4-state Potts model on the bcc lattice, with J₁, J₂ and J₃

The infinite bcc lattice consists of the integer points (x, y, z) with all three coordinates even or all odd, with metric R² = x² + y² + z². Each site has one of 4 colours s, and H = Σ J δ(sᵢ, sⱼ), counting each pair once, with couplings labelled by symmetry class.

class | R² | example | pairs per site
1 | 3 | (0,0,0) to (1,1,1) | 4
2 | 4 | (0,0,0) to (2,0,0) | 3
3 | 8 | (0,0,0) to (2,2,0) | 6

Bound the ground-state energy per site, E₀, for (J₁, J₂, J₃) = (−10, 5, 3), (3, −1, 3), (8, 7, 1), (4, 2, 1), (3, −3, 1) and (4, 2, 3).

With spatial averages P = ⟨δ(sᵢ, sⱼ)⟩, the energy per site is E = 4J₁P₁ + 3J₂P₂ + 6J₃P₃. An inequality that holds in every state of a small cluster can be averaged over all the cluster's symmetry images. That makes it a linear constraint on these moments in any configuration, periodic or not. Below, a, b, c, … are the values on a cluster's sites, in order, and brackets give the classes of their pairs. Each step adds a constraint that the last optimum violates, and minimizes E again. The steps were picked from a wider search, with the final certificate known.

For (−10, 5, 3), E = −40P₁ + 15P₂ + 18P₃. Term by term, E ≥ −40 at the moments (P₁, P₂, P₃) = (1, 0, 0).
On the triangle a (0,0,0), b (2,2,0), c (1,1,1) [ac, bc in class 1; ab in 3], weights 1, 1, −1 give ⟨Σ N²⟩ = 3 − 4P₁ + 2P₃ ≥ 1, or L₁ = 1 − 2P₁ + P₃ ≥ 0. Here N is the total weight of the sites of one colour, and 4 integers with a given sum have the least Σ N² when as equal as possible. It was −1 at the last optimum; now linear programming gives E ≥ −22 at (1, 0, 1).
On the triangle a (0,0,0), b (2,0,0), c (1,1,1) [ac, bc in 1; ab in 2], weights 1, 1, −1 give ⟨Σ N²⟩ = 3 − 4P₁ + 2P₂ ≥ 1, or L₂ = 1 − 2P₁ + P₂ ≥ 0. It was −1; now E ≥ −20 at (1/2, 0, 0).
On the tetrahedron a (0,0,0), b (2,0,0), c (0,2,0), d (1,1,1) [ad, bd, cd in 1; ab, ac in 2; bc in 3], weights 1, 1, 1, −1 give ⟨Σ N²⟩ = 4 − 6P₁ + 4P₂ + 2P₃ ≥ 1+1, or L₃ = 1 − 3P₁ + 2P₂ + P₃ ≥ 0. It was −1/2; now E ≥ −65/4 at (1/2, 1/4, 0).
On the tetrahedron a (2,0,0), b (0,2,0), c (1,1,1), d (0,0,2) [ac, bc, cd in 1; ab, ad, bd in 3], weights 1, 1, −1, 1 give ⟨Σ N²⟩ = 4 − 6P₁ + 6P₃ ≥ 1+1, or L₄ = 1 − 3P₁ + 3P₃ ≥ 0. It was −1/2; now E ≥ −47/3 at (2/3, 1/3, 1/3).
On the centred tetrahedron a (0,0,0), b (2,2,0), c (1,1,1), d (2,0,2), e (0,2,2) [ac, bc, cd, ce in 1; ab, ad, ae, bd, be, de in 3], weights 1, 1, −2, 1, 1 give ⟨Σ N²⟩ = 8 − 16P₁ + 12P₃ ≥ 1+1, or L₅ = 3 − 8P₁ + 6P₃ ≥ 0. It was −1/3; now E ≥ −15 at (9/14, 2/7, 5/14).
On the octahedron a (1,1,−1), b (0,0,0), c (2,0,0), d (0,2,0), e (2,2,0), f (1,1,1) [ab, ac, ad, ae, bf, cf, df, ef in 1; af, bc, bd, ce, de in 2; be, cd in 3], weights −1, 1, 1, 1, 1, −1 give ⟨Σ N²⟩ = 6 − 16P₁ + 10P₂ + 4P₃ ≥ 1+1, or L₆ = 2 − 8P₁ + 5P₂ + 2P₃ ≥ 0. It was −1; now E ≥ −12 at (3/4, 3/5, 1/2).
The certificate is E + 12 = 2L₅ + 3L₆, in which no term is negative. From above, a search of periodic cells suggests colour 1 where x − z ≡ 0 mod 3; colour 2 for 1; otherwise colour 3 (3-site cell). Per cell 6 of 12, 3 of 9 and 3 of 18 pairs are alike, and the moments are (1/2, 1/3, 1/6), so E₀ = −12.
Relative to the ordering energy (a uniformly random configuration’s energy minus this one’s), −7/4 + 12 = 41/4, the gap went 273%, 98%, 78%, 41%, 36%, 29%, 0, and dropping one constraint reopens it to 6.5% (L₅) or 29% (L₆). The simpler choice of colour 1 everywhere has moments (1, 1, 1), so the certificate's nonzero terms are L₅ = 1 and L₆ = 1, and it lies 2·1 + 3·1 = 5 above the lower bound.

For (3, −1, 3), E = 12P₁ − 3P₂ + 18P₃. With L₁ to L₆, E ≥ −3 at (0, 1, 0).
On (0,0,0), (2,0,0), (0,2,0) [ab, ac in 2; bc in 3], weights −1, 1, 1 give ⟨Σ N²⟩ = 3 − 4P₂ + 2P₃ ≥ 1, or L₇ = 1 − 2P₂ + P₃ ≥ 0. It was −1; now E ≥ −3/2 at (0, 1/2, 0).
On the tetrahedron a (0,0,0), b (2,0,0), c (0,2,0), d (0,0,2) [ab, ac, ad in 2; bc, bd, cd in 3], weights −1, 1, 1, 1 give ⟨Σ N²⟩ = 4 − 6P₂ + 6P₃ ≥ 1+1, or L₈ = 1 − 3P₂ + 3P₃ ≥ 0. It was −1/2; now E ≥ −1 at (0, 1/3, 0).
On the sites of L₅, unit weights give ⟨Σ N²⟩ = 5 + 8P₁ + 12P₃ ≥ 4+1+1+1, or L₉ = −1 + 4P₁ + 6P₃ ≥ 0. It was −1; now E ≥ 3/2 at (0, 1/2, 1/6).
The certificate is E − 3/2 = L₈ + (5/2)L₉ + 2P₁. Take colour 1 where 3x − z ≡ 0, 6 mod 16; colour 2 for 2, 12; colour 3 for 4, 10; otherwise colour 4 (8-site cell). Per cell 0 of 32, 12 of 24 and 8 of 48 pairs are alike, which matches the optimum, so E₀ = 3/2.
Relative to the ordering energy, 27/4 − 3/2 = 21/4, the gap went 86%, 57%, 48%, 0, and dropping one constraint reopens it to 4.8% (L₈) or 48% (L₉). For general couplings the multipliers are −J₂ on L₈, (J₂ + 2J₃)/2 on L₉ and 4J₁ − 2J₂ − 4J₃ on P₁. Varying J₂ alone, the proof holds for −6 ≤ J₂ ≤ 0. Below −6 the structure is beaten by colour 1 where z ≡ 0 mod 3; colour 2 for 2; otherwise colour 3 (3-site cell), with moments (0, 2/3, 1/3). Above 0 it is beaten by colour 1 at (0,0,0); colour 2 at (0,2,0); colour 3 at (2,0,0); otherwise colour 4, with periods (1,1,1), (−1,3,−1), (−1,−1,3) (4-site cell), with moments (1/4, 0, 0).

For (8, 7, 1), E = 32P₁ + 21P₂ + 6P₃. With L₁ to L₉, E ≥ 1 at (0, 0, 1/6).
On a (1,1,−1), b (0,0,0), c (2,0,0), d (0,2,0), e (1,1,1) [ab, ac, ad, be, ce, de in 1; ae, bc, bd in 2; cd in 3], unit weights give ⟨Σ N²⟩ = 5 + 12P₁ + 6P₂ + 2P₃ ≥ 4+1+1+1, or L₁₀ = −1 + 6P₁ + 3P₂ + P₃ ≥ 0. It was −5/6; now E ≥ 43/8 at (5/32, 0, 1/16).
On a (0,0,0), b (2,0,0), c (0,2,0), d (2,2,0), e (1,1,1) [ae, be, ce, de in 1; ab, ac, bd, cd in 2; ad, bc in 3], unit weights give ⟨Σ N²⟩ = 5 + 8P₁ + 8P₂ + 4P₃ ≥ 4+1+1+1, or L₁₁ = −1 + 4P₁ + 4P₂ + 2P₃ ≥ 0. It was −1/4; now E ≥ 11/2 at (1/8, 0, 1/4).
On the sites of L₆, unit weights give ⟨Σ N²⟩ = 6 + 16P₁ + 10P₂ + 4P₃ ≥ 4+4+1+1, or L₁₂ = −2 + 8P₁ + 5P₂ + 2P₃ ≥ 0. It was −1/2; now E ≥ 6 at (0, 0, 1).
The certificate is E − 6 = 3L₁₂ + 8P₁ + 6P₂. Take colour 1 where x + y + z ≡ 0 mod 4; colour 2 for 1; colour 3 for 2; otherwise colour 4 (4-site cell). Per cell 0 of 16, 0 of 12 and 24 of 24 pairs are alike, which matches the optimum, so E₀ = 6.
Relative to the ordering energy, 59/4 − 6 = 35/4, the gap went 57%, 7.1%, 5.7%, 0, and dropping one constraint reopens it to 5.7% (L₁₂). For general couplings the multipliers are 3J₃ on L₁₂, 4J₁ − 24J₃ on P₁ and 3J₂ − 15J₃ on P₂. Varying J₃ alone, the proof holds for 0 ≤ J₃ ≤ 4/3. Above 4/3 the structure is beaten by colour 1 at (0,0,0); colour 2 at (0,2,0); colour 3 at (2,0,0); otherwise colour 4, with periods (1,1,1), (−1,3,−1), (−1,−1,3) (4-site cell), with moments (1/4, 0, 0).

For (4, 2, 1), E = 16P₁ + 6P₂ + 6P₃. With L₁ to L₁₂, E ≥ 3 at (0, 1/3, 1/6).
The certificate is E − 3 = (3/5)L₉ + (6/5)L₁₂ + 4P₁. Take colour 1 where 3x − z ≡ 0 mod 8; colour 2 for 4; colour 3 for 2; otherwise colour 4 (4-site cell). Per cell 0 of 16, 4 of 12 and 4 of 24 pairs are alike, which matches the optimum, so E₀ = 3.
Relative to the ordering energy, 7 − 3 = 4, dropping one constraint reopens the gap to 11% (L₉) or 8.3% (L₁₂). As P₂ = 1/3 − (1/15)L₉ + (1/5)L₁₂ − (4/3)P₁, any configuration within ε of E₀ has 1/3 − (1/3)ε ≤ P₂ ≤ 1/3 + (1/6)ε.

For (3, −3, 1), E = 12P₁ − 9P₂ + 6P₃. With L₁ to L₁₂, E ≥ −4 at (0, 2/3, 1/3).
The certificate is E + 4 = 3L₇ + L₈ + 12P₁. Take colour 1 where z ≡ 0 mod 3; colour 2 for 2; otherwise colour 3 (3-site cell). Per cell 0 of 12, 6 of 9 and 6 of 18 pairs are alike, which matches the optimum, so E₀ = −4.
Relative to the ordering energy, 9/4 + 4 = 25/4, dropping one constraint reopens the gap to 16% (L₇) or 4.0% (L₈). The simpler choice of colour 1 where x ≡ 0 mod 2; otherwise colour 2 (2-site cell) has moments (0, 1, 1), so the certificate's nonzero term is L₈ = 1, and it lies 1 above the lower bound.

For (4, 2, 3), E = 16P₁ + 6P₂ + 18P₃. With L₁ to L₁₂, E ≥ 4 at (1/4, 0, 0).
The certificate is E − 4 = (8/5)L₉ + (6/5)L₁₂ + 6P₃. Take colour 1 at (0,0,0); colour 2 at (0,2,0); colour 3 at (2,0,0); otherwise colour 4, with periods (1,1,1), (−1,3,−1), (−1,−1,3) (4-site cell). Per cell 4 of 16, 0 of 12 and 0 of 24 pairs are alike, which matches the optimum, so E₀ = 4.
Relative to the ordering energy, 10 − 4 = 6, dropping one constraint reopens the gap to 22% (L₉). Dropping just L₁₂ costs nothing. For general couplings the multipliers are (5J₁ − 6J₂)/5 on L₉, 3J₂/5 on L₁₂ and 6J₂ + 6J₃ − 6J₁ on P₃. Varying J₂ alone, the proof holds for 1 ≤ J₂ ≤ 10/3. Below 1 the structure is beaten by colour 1 where 3x − z ≡ 0 mod 8; colour 2 for 4; colour 3 for 2; otherwise colour 4 (4-site cell), with moments (0, 1/3, 1/6).

The searches whose results were kept took 0.05 s, with candidate clusters and inequalities already listed.